Young-diagram inequalities for the SU(4) tetramerized chain

For each n ∈ ℤ, the sites aₙ, bₙ, cₙ and dₙ have four states (colours), P swaps two sites, and

H = Σₙ [P(aₙ, bₙ) + P(bₙ, cₙ) + P(cₙ, dₙ) + 2 P(dₙ, aₙ₊₁)].

Bound the ground-state energy per cell, e, in exact rationals.

Bounds and percentage ranges are rounded outwards (lower ends down, upper ends up), but values after ≈ are rounded to the nearest. The gap and percentages come from the printed bounds.

Averaged over n, let x = ⟨P(aₙ, bₙ) + P(cₙ, dₙ)⟩/2, y = ⟨P(bₙ, cₙ)⟩ and z = ⟨P(dₙ, aₙ₊₁)⟩, so that e = 2x + y + 2z. A block here is two groups of sites, with one coupling inside each and one between them. The sum P(A) of all swaps in a group equals Σ(column − row) over the boxes of its Young diagram, which has at most four rows and is written by row lengths. The swaps across are P(A; B) = P(A ∪ B) − P(A) − P(B), and α⊗β → γ gives the diagrams of A, B and A ∪ B. A block's lowest level, averaged over its images under the lattice's symmetries, is a linear inequality on the means, and a linear program combines these.

Single bonds give x ≥ −1, y ≥ −1 and z ≥ −1, so e ≥ −2 − 1 − 2 = −5. Such blocks of three, four, five or six gain nothing in x, y and z alone.

Bring in the uncoupled p = ⟨P(aₙ, cₙ) + P(bₙ, dₙ)⟩/2 and q = ⟨P(cₙ, aₙ₊₁) + P(dₙ, bₙ₊₁)⟩/2, which must cancel in the end:
- 2P(a₁, c₁; b₁) − P(a₁, c₁) is least for [11]⊗[1] → [111], at 2(−3 + 1) − (−1) = −3, tied with [2]⊗[1] → [21], so 2x + 2y − p ≥ −3.
- P(b₁, c₁, a₂, b₂; d₁) is least for [211]⊗[1] → [2111], at −5 + 2 = −3, so x + z + p + q ≥ −3.
- 2P(c₁, a₂; d₁) − P(c₁, a₂) is least for [11]⊗[1] → [111], at 2(−3 + 1) − (−1) = −3, tied with [2]⊗[1] → [21], so 2x + 2z − q ≥ −3.
Then e = (2/5)(2x + 2y − p) + (2/5)(x + z + p + q) + (2/5)(2x + 2z − q) + (1/5)y + (4/5)z ≥ −6/5 − 6/5 − 6/5 − 1/5 − 4/5 = −23/5 = −4.6. An optimal point is x = −4/5, y = −1, z = −1, p = −3/5, q = −3/5.

All two-group blocks of up to six among seven consecutive sites (ordered a₁, b₁, c₁, d₁, a₂, …), with 15 unknowns, give e ≥ −50/11 ≈ −4.5455 from 9 inequalities, a separate certificate that is not printed. The uncoupled p and q were picked with hindsight, by trying subsets of the means in this program's certificate.

From above, take products of antisymmetrized blocks. A swap is −1 inside one, and between blocks its mean is the chance of equal colours. Periods of 1, 2 and 3 cells were searched.
- Single sites, repeated every cell: give colour 1 to a₁, c₁ and colour 2 to b₁, d₁. Then x = 0, y = 0 and z = 0, so e ≤ 0.
- Pairs, repeated every cell: antisymmetrize b₁c₁ in colours {1, 2} and d₁a₂ in colours {3, 4}. Then x = 0, y = −1 and z = −1, so e ≤ −3.
- Up to four sites, repeated every cell: antisymmetrize b₁c₁d₁a₂ in a singlet. Then x = (1/4 − 1)/2 = −3/8, y = −1 and z = −1, so e ≤ −15/4 = −3.75.

Numerically, weighted clusters of 8 sites certify e ≥ −4.388 (0.5 s for the best cluster tried), and a matrix-product state of bond dimension 32 certifies e ≤ −4.220 (3 s). The gap between the rational bounds −50/11 (from all two-group blocks) and −15/4 is 0.795, about 15% of the best upper bound's depth below the infinite-temperature energy of 1.25. By the numerical bounds, the rational lower bound's own error is 19 to 41% of that gap.

The matrix-product state has x = −0.820, y = −0.642, z = −0.969, p = −0.008 and q = −0.667 (uncertified). Its excess over −23/5, which includes its own error, is the sum of each inequality's slack times its multiplier:

inequality | slack | multiplier | product
2x + 2y − p ≥ −3 | 0.084 | 2/5 | 0.034
x + z + p + q ≥ −3 | 0.536 | 2/5 | 0.214
2x + 2z − q ≥ −3 | 0.089 | 2/5 | 0.036
y ≥ −1 | 0.358 | 1/5 | 0.072
z ≥ −1 | 0.031 | 4/5 | 0.025

These products, from the rounded means, add up to 0.381.